A strict-correlation bound on the ground state of five electrons hopping on 8 sites of a triangular lattice

A finite lattice model has five spin-½ electrons, at most two per site. Along two unit vectors at 60°, the sites are A (3,0), B (2,1), C (3,1), D (0,2), E (1,2), F (2,2), G (3,2), H (0,3):

      A
     B C
  D E F G
   H

The softened Coulomb pair energy 200/√(r² + 1) is rounded to w = 141, 100, 89, 71, 63 at squared distances r² = 1, 3, 4, 7, 9. A pair on one site has w = 200. A uniform field, adding 14 per unit of the first coordinate, gives the rounded site energies v = A 42, B 28, C 42, D 0, E 14, F 28, G 42, H 0. With n_i counting the particles on site i, the Hamiltonian is Ĥ = T + Σ v_i n_i + W, where W is the total repulsion and T hops with amplitude −t = −8 along the bonds AB, AC, BC, BE, BF, CF, CG, DE, DH, EF, EH, FG. E₀ is its lowest eigenvalue.

Bounds are rounded outwards (lower ones down, upper ones up). Gaps come from the printed numbers.

The pair energies are
    A   B   C   D   E   F   G   H
A 200 141 141  71  89 100  89  63
B     200 141 100 141 141 100  89
C         200  71 100 141 141  71
D             200 141  89  63 141
E                 200 141  89 141
F                     200 141 100
G                         200  71
H                             200

Upper bounds. Without hopping, a best configuration (list of occupied sites) is ABDGH, with repulsion 141 + 71 + 89 + 63 + 100 + 100 + 89 + 63 + 141 + 71 = 928 and site energy 112, so E₀ ≤ 1040. A trial vector from diagonalizing 1568 states of least |S_z| gives E₀ ≤ 1005.93, with ⟨n⟩ = A 1.07, B 0.29, C 0.24, D 0.99, E 0.06, F 0.29, G 1.07, H 0.99. Gaps are relative to the 34.07 that hopping gains.

Lower bounds. For any potential u, Ĥ = (T + Σ (v_i + u_i) n_i) + (W − Σ u_i n_i). The first part describes free fermions, and is at least the sum of its lowest filled levels, which are rounded down here. The second is classical, and is at least its minimum over the 504 configurations.
1. Take u = 0. The filled levels sum to −2·13.53 + 2·5.42 + 8.00 = −8.22. The classical minimum is 921, at AADGH (tied with ADGGH). So E₀ ≥ 912.78 (gap 273%).
2. Take u = −v, which leaves bare hopping. The filled levels sum to −2·26.71 − 2·15.08 − 4.95 = −88.53. The classical minimum is 928 + 112 = 1040, at ABDGH (tied with ADFGH). So E₀ ≥ 951.47 (gap 160%).
3. Take the mean field of the trial occupations, Σ_{j≠i} w_ij ⟨n_j⟩ + 100⟨n_i⟩, rounded and shifted: u = (0, 113, 110, 18, 137, 113, 0, 18). The filled levels sum to 2·9.09 + 2·26.00 + 39.93 = 110.11. The classical minimum is 1084 − 378 = 706, at ACDEF (tied with BCEGH). So E₀ ≥ 816.11 (gap 557%).
4. Maximize over u, which is Kohn–Sham theory with the strictly correlated functional, and round: u = (0, 33, 27, 32, 63, 33, 0, 32). The filled levels sum to 2·21.43 + 2·30.92 + 39.80 = 144.50. The classical minimum is 928 − 97 = 831, at ABDGH (tied with ACDGH, ADEGH and ADFGH). So E₀ ≥ 975.50 (gap 89%).

Before u is rounded, mixtures of the free ground states and of the classical minima share one density, A 1.00, B 0.30, C 0.28, D 1.00, E 0.11, F 0.30, G 1.00, H 1.00 (uncertified; rounding makes them total 4.99). The gap of 30.43 has two sources: the trial vector lies 17.86 above step 4's sum of levels and 12.57 above its classical minimum. Eight of the vector's likeliest configurations are
configuration | repulsion W | Σu | W − Σu above its minimum | probability
ABDGH | 928 | 97 | 0 | 0.239
ADFGH | 928 | 97 | 0 | 0.239
ACDGH | 922 | 91 | 0 | 0.189
AADGH | 921 | 64 | 26 | 0.081
ADGGH | 921 | 64 | 26 | 0.081
ADEGH | 958 | 127 | 0 | 0.036
ABGHH | 976 | 97 | 48 | 0.012
ADDFG | 976 | 97 | 48 | 0.012

Changing the hopping, with u optimized anew and each gap relative to that hopping's gain:
t | E₀ ≥, with u = 0 | E₀ ≥, best u | E₀ ≤ | gap
3 | 932.3 | 1017.83 | 1031.46 | 160%
8 | 912.7 | 975.50 | 1005.93 | 89%
30 | 704.6 | 776.34 | 826.86 | 24%
80 | 154.8 | 253.40 | 312.50 | 8.1%
300 | −2277.8 | −2157.97 | −2094.50 | 2.0%